Ising model on the honeycomb lattice, with J₁, J₂, J₃ and h

The infinite honeycomb lattice consists of the integer points (x, y) with x − y not divisible by 3, with metric R² = x² + xy + y². Each site has a spin σ = ±1, and H = Σ J σᵢσⱼ − Σ h σᵢ, counting each pair once, with couplings labelled by symmetry class.

class | R² | example | pairs per site
1 | 1 | (1,0) to (0,1) | 3/2
2 | 3 | (2,0) to (0,1) | 3
3 | 4 | (−1,0) to (1,0) | 3/2

Bound the ground-state energy per site, E₀, for (J₁, J₂, J₃, h) = (4, 1, −1, 8), (−12, 6, −2, 7), (4, 3, 1, 2) and (20, 4, −3, 25).

With spatial averages M = ⟨σ⟩ and C = ⟨σᵢσⱼ⟩, the energy per site is E = (3/2)J₁C₁ + 3J₂C₂ + (3/2)J₃C₃ − hM. An inequality that holds in every state of a small cluster can be averaged over all the cluster's symmetry images. That makes it a linear constraint on these moments in any configuration, periodic or not. Below, a, b, c, … are the values on a cluster's sites, in order, and brackets give the classes of their pairs. Each step adds a constraint that the last optimum violates, and minimizes E again. The steps were picked from a wider search, with the final certificate known.

For (4, 1, −1, 8), E = −8M + 6C₁ + 3C₂ − (3/2)C₃. Term by term, E ≥ −37/2 at the moments (M, C₁, C₂, C₃) = (1, −1, −1, 1).
On the pair a (1,0), b (0,1) [in class 1], L₁ = ⟨(1−a)(1−b)⟩ = 1 − 2M + C₁ ≥ 0. It was −2 at the last optimum; now linear programming gives E ≥ −21/2 at (0, −1, −1, 1).
On the triangle a (1,0), b (2,0), c (0,1) [ab, ac in class 1; bc in 2], ⟨(a+b+c)²⟩ = 3 + 4C₁ + 2C₂ ≥ 1, as the sum is odd, so L₂ = 1 + 2C₁ + C₂ ≥ 0. It was −2; now E ≥ −17/2 at (1/2, 0, −1, 1).
On (2,0), (0,1) [in class 2], L₃ = ⟨(1−a)(1−b)⟩ = 1 − 2M + C₂ ≥ 0. It was −1; now E ≥ −43/6 at (1/3, −1/3, −1/3, 1).
On the centred triangle a (1,−1), b (1,0), c (2,0), d (0,1) [ab, bc, bd in 1; ac, ad, cd in 2], ⟨(a+b+c+d−1)²⟩ = 5 − 8M + 6C₁ + 6C₂ ≥ 1, so L₄ = 2 − 4M + 3C₁ + 3C₂ ≥ 0. It was −4/3; now E ≥ −61/10 at (1/5, −3/5, 1/5, 1).
On (−1,0), (1,0), (0,1) [bc in 1; ac in 2; ab in 3], (b+c−a)² ≥ 1 gives L₅ = 1 + C₁ − C₂ − C₃ ≥ 0. It was −4/5; now E ≥ −11/2 at (1/2, 0, 0, 1).
The certificate is E + 11/2 = (3/2)L₁ + (5/4)L₄ + (3/4)L₅ + (3/4)(1 − C₃), in which no term is negative. From above, a search of periodic cells suggests σ = −1 only at (0,1), (2,1), with periods (2,2), (−2,4) (8-site 2×2 cell). Per cell 6 of 12, 12 of 24 and 0 of 12 pairs are antiparallel, which matches the optimum, so E₀ = −11/2.
Relative to the ordering energy (a uniformly random configuration’s energy minus this one’s), 11/2, the gap went 236%, 91%, 55%, 30%, 11%, 0, and dropping one constraint reopens it to 18% (L₁), 30% (L₄) or 11% (L₅). For general couplings the multipliers are (3h − 3J₁ − 6J₂)/4 on L₁, (3J₁ + 6J₂ − h)/8 on L₄, (9J₁ − 6J₂ − 3h)/8 on L₅ and (6J₂ + 3h − 9J₁ − 12J₃)/8 on (1 − C₃). Varying J₂ alone, the proof holds for 0 ≤ J₂ ≤ 2. Below 0 the structure is beaten by σ = −1 only at (0,−1), (5,0), (0,1), (2,1), (1,3), (1,5), with periods (3,3), (−3,6) (18-site 3×3 cell), with moments (1/3, −1/3, 1/9, 5/9). Above 2 it is beaten by σ = −1 only where x + y ≡ 0 mod 2 (4-site cell), with moments (0, −1/3, −1/3, 1).

For (−12, 6, −2, 7), E = −7M − 18C₁ + 18C₂ − 3C₃. With L₁ to L₅, E ≥ −39 at (0, 1, −1, 1).
On the sites of L₂, (b+c−a)² ≥ 1 gives L₆ = 1 − 2C₁ + C₂ ≥ 0. It was −2; now E ≥ −77/4 at (−1/4, 0, −1, 1).
On (2,0), (0,1), (1,2) [all pairs in class 2], (a+b+c)² ≥ 1 gives L₇ = 1 + 3C₂ ≥ 0. It was −2; now E ≥ −52/3 at (1/3, 1/3, −1/3, 1).
On the sites of L₅, (a−b+c)² ≥ 1 gives L₈ = 1 − C₁ + C₂ − C₃ ≥ 0. It was −2/3; now E ≥ −46/3 at (1/3, 1/3, −1/3, 1/3).
On the sites of L₄, ⟨(a−b+c+d−1)²⟩ = 5 − 4M − 6C₁ + 6C₂ ≥ 1, so L₉ = 2 − 2M − 3C₁ + 3C₂ ≥ 0. It was −2/3; now E ≥ −13 at (0, 1/3, −1/3, 1/3).
On a (1,0), b (2,0), c (0,1), d (2,1), e (0,2) [ab, ac, bd, ce in 1; ad, ae, bc, de in 2; be, cd in 3], ⟨(a−b−c+d+e)²⟩ = 5 − 8C₁ + 8C₂ − 4C₃ ≥ 1, so L₁₀ = 1 − 2C₁ + 2C₂ − C₃ ≥ 0. It was −2/3; now E ≥ −11 at (0, 1/3, −1/3, −1/3).
The certificate is E + 11 = (3/4)L₆ + (1/4)L₇ + (7/2)L₉ + 3L₁₀. Take σ = −1 only where y ≡ 0, 1 mod 4 (8-site cell). Per cell 4 of 12, 16 of 24 and 8 of 12 pairs are antiparallel, which matches the optimum, so E₀ = −11.
Relative to the ordering energy, 11, the gap went 255%, 75%, 58%, 39%, 18%, 0, and dropping one constraint reopens it to 4.5% (L₆), 4.5% (L₇), 21% (L₉) or 18% (L₁₀). The simpler choice of σ = −1 only where x + y ≡ 0 mod 3 (6-site √3×√3 cell) has moments (1/3, 1/9, −1/3, 1/9), so the certificate's nonzero term is L₆ = 4/9, and it lies (3/4)·(4/9) = 1/3 above the lower bound.

For (4, 3, 1, 2), E = −2M + 6C₁ + 9C₂ + (3/2)C₃. With L₁ to L₁₀, E ≥ −13/2 at (0, −1/3, −1/3, −1).
On the sites of L₅, (a+b+c)² ≥ 1 gives L₁₁ = 1 + C₁ + C₂ + C₃ ≥ 0. It was −2/3; now E ≥ −11/2 at (0, −1/3, −1/3, −1/3).
On the sites of L₁₀, ⟨(a+b+c+d+e)²⟩ = 5 + 8C₁ + 8C₂ + 4C₃ ≥ 1, so L₁₂ = 1 + 2C₁ + 2C₂ + C₃ ≥ 0. It was −2/3; now E ≥ −9/2 at (0, −1/3, −1/3, 1/3).
The certificate is E + 9/2 = (3/4)L₂ + (1/2)L₄ + (5/4)L₇ + (3/2)L₁₂. Take σ = −1 only where 4x − y ≡ 1, 2, 4, 11 mod 12 (8-site cell). Per cell 8 of 12, 16 of 24 and 4 of 12 pairs are antiparallel, which matches the optimum, so E₀ = −9/2.
Relative to the ordering energy, 9/2, the gap went 44%, 22%, 0, and dropping one constraint reopens it to 7.4% (L₂), 15% (L₄), 14% (L₇) or 22% (L₁₂). As C₃ = 1/3 − L₂ − (1/3)L₇ + L₁₂, any configuration within ε of E₀ has 1/3 − (4/3)ε ≤ C₃ ≤ 1/3 + (2/3)ε.

For (20, 4, −3, 25), E = −25M + 30C₁ + 12C₂ − (9/2)C₃. With L₁ to L₁₂, E ≥ −43/2 at (1/5, −3/5, 1/5, 1/5).
On a (2,−2), b (0,−1), c (1,−1), d (3,−1), e (1,0), f (2,0), g (−1,1), k (0,1), l (2,1), m (0,2), add these lines, whose means follow the arrows:
  −(a + b + d + g + l + m) − 2(c + f + k) − 4e → −16M
  3(ac + bc + df + fl + gk + km) + 2(ce + ef + ek) → 24C₁
  2(ab + dl + gm) + ae + be + de + eg + el + em − 2(ad + bg + lm) → 6C₂
  −(af + bk + cd + cg + fm + kl) → −6C₃
Over 2¹⁰ states the least sum is −16, so L₁₃ = 8 − 8M + 12C₁ + 3C₂ − 3C₃ ≥ 0. It was −4/5; now E ≥ −203/10 at (1/5, −3/5, 1/5, −1/15).
On a (1,0), b (2,0), c (0,1), d (0,2) [ab, ac, cd in 1; ad, bc in 2; bd in 3], ⟨(a+b+c+d−1)²⟩ = 5 − 8M + 6C₁ + 4C₂ + 2C₃ ≥ 1, so L₁₄ = 2 − 4M + 3C₁ + 2C₂ + C₃ ≥ 0. It was −4/15; now E ≥ −20 at (1/4, −1/2, 1/6, 1/6).
The certificate is E + 20 = (11/8)L₄ + (15/8)L₁₃ + (9/8)L₁₄. Take σ = −1 only where 2x − 5y ≡ 1, 2, 5, 13, 16, 17 mod 24 (16-site cell). Per cell 18 of 24, 20 of 48 and 10 of 24 pairs are antiparallel, which matches the optimum, so E₀ = −20.
Relative to the ordering energy, 20, the gap went 7.5%, 1.5%, 0, and dropping one constraint reopens it to 6.5% (L₄), 7.5% (L₁₃) or 1.5% (L₁₄). For general couplings the multipliers are (3h − 3J₁ − 6J₂ − 3J₃)/4 on L₁, (22J₂ + 3h − 9J₁ − 13J₃)/16 on L₄, (3J₁ − 2J₂ − J₃ − h)/16 on L₁₃ and (9J₁ − 6J₂ + 21J₃ − 3h)/16 on L₁₄. Varying h alone, the proof holds for 25 ≤ h ≤ 31. Above 31 the structure is beaten by σ = −1 only at (0,−1), (5,0), (0,1), (2,1), (1,3), (1,5), with periods (3,3), (−3,6) (18-site 3×3 cell), with moments (1/3, −1/3, 1/9, 5/9).

The searches whose results were kept took 1 s.